Bounds on the magnetization curve of the spin-1/2 Heisenberg antiferromagnet on the square-octagon lattice, J = (1, 1/2)

Spins 1/2 sit on the infinite square-octagon lattice (4.8²). Its 2D cell has four sites (A1 to A4), and A4(0,−1) is A4 shifted by (0,−1) cells. Each cell's six bonds form two symmetry classes:
class 1, J₁ = 1: A1–A2, A1–A3, A2–A4, A3–A4 (making squares)
class 2, J₂ = 1/2: A1–A4(0,−1), A2–A3(1,0) (making dimers)
H = Σ J Sᵢ·Sⱼ − h Σ Sᶻᵢ counts each bond once, with ħ = 1. Bound the ground-state energy per site e at every h ≥ 0, and the field h* at which all spins become polarized.

Decimal bounds and ranges are rounded outwards (lower ends down, upper ends up). Gaps come from the rounded bounds.

Let c₁, c₂ be the mean of ⟨S·S⟩ over each class, and m that of ⟨Sᶻ⟩. Then e = c₁ + (1/4)c₂ − hm. A piece with total spin T has Tᶻ ≤ T, so any rising line under its levels, plotted against T, is an operator inequality in Tᶻ. Averaged over the piece's symmetry copies, it holds for these means in any state. S₁, S₂, … are a piece's spins as listed, and a sum of spins shares its letter with its quantum number.

The bond A1–A2 has levels −3/4, 1/4 at T = 0, 1, so c₁ ≥ max[−3/4, 2m − 3/4].
The bond A1–A4(0,−1) likewise gives c₂ ≥ max[−3/4, 2m − 3/4].
(a) On the square {A1, A4, A2, A3} (opposite corners first), K = S₁+S₂, L = S₃+S₄ and T = K+L give K·L = (1/2)T(T+1) − (1/2)L(L+1) − (1/2)K(K+1). Its lowest level for each T is −2, −1, 1 at T = 0, 1, 2, and Tᶻ averages to 4m. So
  4c₁ ≥ max[−2, 4m − 2, 8m − 3].
(b) On the three-arm star {A1, A2, A3, A4(0,−1)}, K = S₂+S₃+S₄ and T = S₁+K give S₁·K = (1/2)T(T+1) − (1/2)K(K+1) − 3/8. Its lowest level for each T is −3/4, −5/4, 3/4 at T = 0, 1, 2, and Tᶻ averages to 4m. So
  2c₁ + c₂ ≥ max[−5/4, 8m − 13/4].

Minimizing e under these, with c₁ ≤ 1/4, c₂ ≤ 1/4 and |m| ≤ 1/2, gives a broken line:
h | optimal c₁, c₂ | optimal m | e ≥
0 to 1/2 | −1/2, −1/4 | 0 | −9/16
1/2 to 3/2 | −3/8, −1/2 | 1/8 | −1/2 − (1/8)h
3/2 to 5/2 | −1/4, −1/4 | 1/4 | −5/16 − (1/4)h
above 5/2 | 1/4, 1/4 | 1/2 | 5/16 − (1/2)h
As e is concave in h, and its slope is at least −1/2, only the corners need proof, each by a positive combination of the inequalities:
  h = 0: e = (1/2)c₁ + (1/4)(2c₁ + c₂) ≥ −1/4 − 5/16 = −9/16
  h = 1/2: e = (1/2)(c₁ − m) + (1/4)(2c₁ + c₂) ≥ −1/4 − 5/16 = −9/16
  h = 3/2: e = (1/4)(c₂ − 2m) + (c₁ − m) ≥ −3/16 − 1/2 = −11/16
  h = 5/2: e = (c₁ − 2m) + (1/4)(c₂ − 2m) ≥ −3/4 − 3/16 = −15/16

Trial states give upper bounds. In the cone state the spins have azimuth 0° at A1, 180° at A2, 180° at A3, 0° at A4, advancing by 180° and 180° per cell along the axes, and one polar angle θ. So e ≤ −(5/16) sin²θ + (5/16) cos²θ − (1/2)h cos θ, which is least at cos θ = (2/5)h, up to 1.
State 1 has each class-1 square at its lowest level with T = Tᶻ = 0: c₁ = −1/2, c₂ = 0 and m = 0, so e ≤ −1/2.
State 2 has each class-1 square at its lowest level with T = Tᶻ = 1, shared equally by its sites: c₁ = −1/4, c₂ = 1/16 and m = 1/4, so e ≤ −15/64 − (1/4)h.
State 3 has all spins up: c₁ = 1/4, c₂ = 1/4 and m = 1/2, so e ≤ 5/16 − (1/2)h.

The pieces are added one at a time below. Gaps are relative to 0.500, the size of the trial energy at h = 0. The last column is what the inequalities allow once e is at most the trial energy, before that is rounded.
h | e ≥ from bonds | with (a) | with (b) | e ≤ | gap | m over its saturated value
0 | −0.938 | −0.688 | −0.563 | −0.500 (state 1) | 13% | ≤ 0.25
0.5 | −0.938 | −0.688 | −0.563 | −0.500 (state 1) | 13% | ≤ 0.38
1 | −0.938 | −0.688 | −0.625 | −0.500 (state 1) | 25% | ≤ 0.59
1.5 | −0.938 | −0.688 | −0.688 | −0.609 (state 2) | 16% | 0.09 to 0.66
2 | −0.938 | −0.813 | −0.813 | −0.734 (state 2) | 16% | 0.22 to 0.82

Above h = 5/2 the lower bound equals the polarized state's energy, so h* ≤ 5/2 = 2.5. The cone is lower than that state up to h = 5/2. So h* = 5/2 exactly.